The order of the low levels of CHeH⁷⁺ (line with spacings R and 2R, R = 0.8 bohr)

Two electrons move in the continuum around fixed nuclei: H, C and He lie on a line in that order, with spacings R and 2R, where R = 0.8. In atomic units Ĥ = h₁ + h₂ + 1/r₁₂, with h = −∇²/2 − 1/r_H − 6/r_C − 2/r_He. Energies omit the nuclear repulsion, 6/0.8 + 12/1.6 + 2/2.4 ≈ 15.833. The point group is C∞v, of whose rotations about the z axis only multiples of 45° are used to sort the states. Levels are numbered 1¹Σ⁺, 2¹Σ⁺, … in each sector. How much of their order can be proved?

Bounds are rounded outwards (lower ones down, upper ones up). Gaps come from the printed numbers.

The states of h below −3.28 are counted by the eigenvalues above 1 of its Birman–Schwinger kernel. Expanding that in 1518 Sturmians, with a bound on the rest, shows that eigenvalue number 15 is at most 0.961, so there are only 14: 6×σ + 3×π + δ. Gaussian orbitals |i⟩ approximate those, and 6×σ + 3×π + δ more allow for correlation. Bounds on their residuals prove h ≥ Σ eᵢ|i⟩⟨i| − 3.28(1 − P), where P projects on all 28. These are the main ones used below, with their radius about the centre of charge, their mean inverse distance from each kind of centre (which shows where they sit) and their e:

orbital | √⟨r²⟩ | ⟨1/r_H⟩ | ⟨1/r_C⟩ | ⟨1/r_He⟩ | e
1σ | 0.395 | 1.26 | 6.00 | 0.62 | −20.506
2σ | 0.961 | 1.56 | 1.49 | 0.78 | −7.397
3σ | 1.09 | 1.09 | 1.46 | 0.92 | −6.970
1π | 0.893 | 1.01 | 1.58 | 0.59 | −6.671
4σ | 1.4 | 0.60 | 0.98 | 1.83 | −5.400

Without repulsion a configuration has its bare energy, the sum of its e. A state with an electron outside P is only known to lie above −20.506 − 3.28 = −23.786, a ceiling on every bound from these orbitals. Bazley's projection restores part of the repulsion: by Cauchy–Schwarz, 1/r₁₂ is at least the operator that is (Q r₁₂ Q)⁻¹ on a set Q of configurations and 0 elsewhere, so that replacement lowers every level. Here Q holds all 784 products, and the true Ĥ in the same space gives upper bounds (6.1 s). Each gap is relative to the level's distance below the one-electron ion at −20.502.

level | leading configuration (uncertified) | its bare energy | lower | upper | gap
1¹Σ⁺ | (1σ)² 99% | −20.506 − 20.506 = −41.012 | −37.692 | −37.399 | 1.7%
1³Σ⁺ | 1σ 2σ 81% | −20.506 − 7.397 = −27.903 | −26.688 | −26.671 | 0.28%
2¹Σ⁺ | 1σ 2σ 74% | −20.506 − 7.397 = −27.903 | −26.609 | −26.573 | 0.59%
2³Σ⁺ | 1σ 3σ 83% | −20.506 − 6.970 = −27.476 | −26.385 | −26.366 | 0.32%
3¹Σ⁺ | 1σ 3σ 75% | −20.506 − 6.970 = −27.476 | −26.206 | −26.140 | 1.2%
1³Π | 1σ 1π 98% | −20.506 − 6.671 = −27.177 | −25.841 | −25.820 | 0.39%
1¹Π | 1σ 1π 96% | −20.506 − 6.671 = −27.177 | −25.710 | −25.662 | 0.93%
3³Σ⁺ | 1σ 4σ 96% | −20.506 − 5.400 = −25.906 | −25.048 | −25.009 | 0.87%
4¹Σ⁺ | 1σ 4σ 92% | −20.506 − 5.400 = −25.906 | −24.954 | −24.886 | 1.6%

The same calculation puts every other level at −23.790 or above, so exactly 4·1 + 1·2 + 3·3 + 1·6 = 21 states lie lower, counting each level's spin and spatial degeneracy. The proved order is 1¹Σ⁺ < 1³Σ⁺ < 2¹Σ⁺ < 2³Σ⁺ < 3¹Σ⁺ < 1³Π < 1¹Π < 3³Σ⁺ < 4¹Σ⁺.

Separate Temple–Lehmann bounds with correlated Gaussians narrow 1¹Σ⁺ to [−37.4102282, −37.4102120], 1³Σ⁺ to [−26.67946, −26.67357], 2¹Σ⁺ to [−26.5812, −26.5768], 3¹Σ⁺ to [−26.1532, −26.1491], 1³Π to [−25.822957, −25.822259] and 4¹Σ⁺ to [−24.923, −24.908].

Where one configuration makes up at least half of both a triplet and a singlet of the same symmetry, the best of these enclosures test Hund's rule. The means are those of the pure configuration in each spin:

configuration | levels | ⟨r₁₂⟩ | ⟨1/r₁₂⟩ | singlet − triplet | lower level
1σ 2σ | 1³Σ⁺, 2¹Σ⁺ | 0.904, 0.859 | 1.34, 1.55 | [0.09237, 0.10266] | triplet
1σ 3σ | 2³Σ⁺, 3¹Σ⁺ | 1.07, 1.06 | 1.11, 1.35 | [0.2128, 0.2359] | triplet
1σ 1π | 1³Π, 1¹Π | 0.851, 0.801 | 1.42, 1.65 | [0.112259, 0.160957] | triplet
1σ 4σ | 3³Σ⁺, 4¹Σ⁺ | 1.46, 1.45 | 0.859, 0.965 | [0.086, 0.140] | triplet